Lattice gas on a chain with the infinite-range repulsion 243(1/3)ʳ, altered at short range

Each site of an infinite chain holds at most one classical particle, and every pair at distance r costs V(r) = 243(1/3)ʳ, except that V(1) = 27 and V(2) = 81. Bound the least energy per site, E₀, over all configurations of density θ = 1/5, 1/4, 1/3 or 7/10.

Bounds, including those on the terms of a sum, are rounded outwards (lower ones down, upper ones up) after allowing for numerical error, so even a round value can move by one in the last place. Gaps come from the printed bounds.

Number the particles along the chain. The distance from one to its k-th successor is an integer with mean k/θ. If a potential U is convex, Jensen's inequality says that it costs least when that distance takes only the two nearest integers. Summing over k gives Hubbard's lower bound.

Here V = 27, 81, 9, 3, 1, 1/3, … is not convex, as its second difference is −126 at r = 2. The greatest convex U below V differs from it in U(2) = 18.

Another bound treats distances below R exactly, by a linear program over the frequencies of R-site windows. The positive tail can be dropped, or kept as a convex potential by extending it linearly inwards. For R = 3 the extension is 21 and 15 at r = 1 and 2, which leaves 6 and 66 for the windows. Hubbard's bound on the convex part is then added to theirs.

At θ = 1/5, k = 1 costs at least U(5) = 1 per particle. Each further step in k adds 5 to the distances, and all those terms add at least 0.00413. The sum, times θ, gives E₀ ≥ 0.20082. Particles at ⌊k/θ⌋ repeat 10000 and have just these distances, at all of which U = V, so they are a ground state, and the same series, rounded up, gives E₀ ≤ 0.20083.

At θ = 1/4, k = 1 costs at least U(4) = 3 per particle. Each further step in k adds 4 to the distances, and all those terms add at least 0.03749. The sum, times θ, gives E₀ ≥ 0.75937. Particles at ⌊k/θ⌋ repeat 1000 and have just these distances, at all of which U = V, so they are a ground state, and the same series, rounded up, gives E₀ ≤ 0.75938.

At θ = 1/3, k = 1 costs at least U(3) = 9 per particle. Each further step in k adds 3 to the distances, and all those terms add at least 0.3461. The sum, times θ, gives E₀ ≥ 3.1153. Particles at ⌊k/θ⌋ repeat 100 and have just these distances, at all of which U = V, so they are a ground state, and the same series, rounded up, gives E₀ ≤ 3.1154.

At θ = 7/10, k = 1 to 7 cost at least (4U(1) + 3U(2))/7 ≥ 23.1428, (U(2) + 6U(3))/7 ≥ 10.2857, (5U(4) + 2U(5))/7 ≥ 2.4285, (2U(5) + 5U(6))/7 ≥ 0.5238, (6U(7) + U(8))/7 ≥ 0.1005, (3U(8) + 4U(9))/7 ≥ 0.0229 and U(10) ≥ 0.0041 per particle. Each further 7 in k adds 10 to the distances, and all those terms add at least 0.0012. The sum, times θ, gives E₀ ≥ 25.556. The most even pattern, 1110110110 repeated, has E ≤ 50.757. No period of up to 18 sites does better. So Hubbard's bound leaves a gap of 50% of that energy. The table gives the lower bounds from windows, with their gaps.

R | tail dropped | tail kept
3 | 43.200 (15%) | 50.756 (0.0020%)
6 | 50.500 (0.51%) | 50.756 (0.0020%)
8 | 50.733 (0.047%) | 50.756 (0.0020%)
10 | 50.753 (0.0079%) | 50.756 (0.0020%)

So 50.756 ≤ E₀ ≤ 50.757, which meet to within rounding.

The linear programs took 0.2 s.